Ground state of a quantum graph with three independent loops and nine Dirichlet ends

The wires are AB, AC, AD, BC, DE, DF, EL, FG, FH, GI, IJ, IL, JK, JM, KM, BO, CO, EO, GO, HO, HO, KO, LO, MO of length 1. On each, the Hamiltonian is −d²/dx². At an end marked O, ψ = 0. At the vertices A to M, ψ is continuous and its outgoing slopes add up to zero. Bound the lowest level λ₁.

Bounds are rounded outwards (lower ones down, upper ones up), and the tabulated energies are rounded up. Gaps come from the printed bounds.

The total length is 24, and every point has two routes to O that share no wire, so rearrangement onto an interval gives λ₁ ≥ π²/576 ≥ 0.0171.

The torsion function w solves −w″ = 1. Its vertex values, named after the vertices, obey Σ(own − neighbour's)/ℓ = Σℓ/2, summed over a vertex's wires, of lengths ℓ:

6A − 2B − 2C − 2D = 3
−2A + 6B − 2C = 3
−2A − 2B + 6C = 3
−2A + 6D − 2E − 2F = 3
−2D + 6E − 2L = 3
−2D + 6F − 2G − 2H = 3
−2F + 6G − 2I = 3
−2F + 6H = 3
−2G + 6I − 2J − 2L = 3
−2I + 6J − 2K − 2M = 3
−2J + 6K − 2M = 3
−2E − 2I + 6L = 3
−2J − 2K + 6M = 3

So (A, B, C, D, E, F, G, H, I, J, K, L, M) = (615, 453, 453, 648, 465, 573, 492, 288, 612, 597, 444, 456, 444)/194.

wire | ℓ | w, with x from the first end | maximum | ∫w | ∫w²
AB | 1 | 615/194 − 65x/194 − x²/2 | 3.170 at A | 2.836 | 8.102
AC | 1 | 615/194 − 65x/194 − x²/2 | 3.170 at A | 2.836 | 8.102
AD | 1 | 615/194 + 65x/97 − x²/2 | 3.395 at x = 65/97 | 3.338 | 11.149
BC | 1 | 453/194 + x/2 − x²/2 | 2.460 at x = 1/2 | 2.418 | 5.850
DE | 1 | 324/97 − 43x/97 − x²/2 | 3.340 at D | 2.952 | 8.789
DF | 1 | 324/97 + 11x/97 − x²/2 | 3.347 at x = 11/97 | 3.230 | 10.448
EL | 1 | 465/194 + 44x/97 − x²/2 | 2.500 at x = 44/97 | 2.457 | 6.039
FG | 1 | 573/194 + 8x/97 − x²/2 | 2.957 at x = 8/97 | 2.828 | 8.015
FH | 1 | 573/194 − 94x/97 − x²/2 | 2.954 at F | 2.302 | 5.482
GI | 1 | 246/97 + 217x/194 − x²/2 | 3.155 at I | 2.929 | 8.611
IJ | 1 | 306/97 + 41x/97 − x²/2 | 3.244 at x = 41/97 | 3.199 | 10.237
IL | 1 | 306/97 − 59x/194 − x²/2 | 3.155 at I | 2.836 | 8.098
JK | 1 | 597/194 − 28x/97 − x²/2 | 3.077 at J | 2.766 | 7.706
JM | 1 | 597/194 − 28x/97 − x²/2 | 3.077 at J | 2.766 | 7.706
KM | 1 | 222/97 + x/2 − x²/2 | 2.414 at x = 1/2 | 2.372 | 5.628
BO | 1 | 453/194 − 178x/97 − x²/2 | 2.335 at B | 1.251 | 2.020
CO | 1 | 453/194 − 178x/97 − x²/2 | 2.335 at C | 1.251 | 2.020
EO | 1 | 465/194 − 184x/97 − x²/2 | 2.397 at E | 1.282 | 2.123
GO | 1 | 246/97 − 395x/194 − x²/2 | 2.536 at G | 1.351 | 2.364
HO | 1 | 144/97 − 191x/194 − x²/2 | 1.485 at H | 0.826 | 0.867
HO | 1 | 144/97 − 191x/194 − x²/2 | 1.485 at H | 0.826 | 0.867
KO | 1 | 222/97 − 347x/194 − x²/2 | 2.289 at K | 1.228 | 1.945
LO | 1 | 228/97 − 359x/194 − x²/2 | 2.351 at L | 1.259 | 2.046
MO | 1 | 222/97 − 347x/194 − x²/2 | 2.289 at M | 1.228 | 1.945

For a positive function, the least value of −w″/w is a lower bound (Barta), so λ₁ ≥ 1/max w ≥ 0.2945. As a trial state, w gives λ₁ ≤ ∫w/∫w² ≈ 52.567/136.16, at most 0.3861.

Grounding one more vertex (ψ = 0 there) gives a lowest level of at most λ₂. The new torsion function peaks at 3.072 for A, 3.166 for B, 3.166 for C, 2.872 for D, 2.853 for E, 2.785 for F, 2.917 for G, 25/8 for H, 3.010 for I, 3.216 for J, 3.313 for K, 2.977 for L and 3.313 for M. With F grounded it has A = 447/182, B = 180/91, C = 180/91, D = 174/91, E = 162/91, G = 243/182, H = 1/2, I = 228/91, J = 501/182, K = 387/182, L = 27/14, M = 387/182 and peaks on IJ, so Barta gives λ₂ ≥ 0.359.

The energy of w is 52.567/136.16 ≈ 0.38607, and its variance is 24/136.16 − 0.38607² ≈ 0.02721. Temple's inequality needs λ₂ above that energy, so 0.359 is of no use with w. Each further step solves −v″ = w and replaces w by v. The table gives its energy and variance, and Temple's bound both with λ₂ ≥ 0.359 and with λ₂ ≥ 0.529, which an exact count of levels proves.

step | upper | variance | lower, with 0.359 | with 0.529 | smaller gap/upper | time so far
1 | 0.3861 | 0.02721 | no bound | 0.1956 | 49% | <1 ms
2 | 0.38091 | 0.00023 | no bound | 0.3793 | 0.42% | 3 ms
3 | 0.380768 | 1.22×10⁻⁵ | no bound | 0.380685 | 0.022% | 6 ms
4 | 0.38074275 | 3.522×10⁻⁶ | no bound | 0.380718 | 0.0065% | 9 ms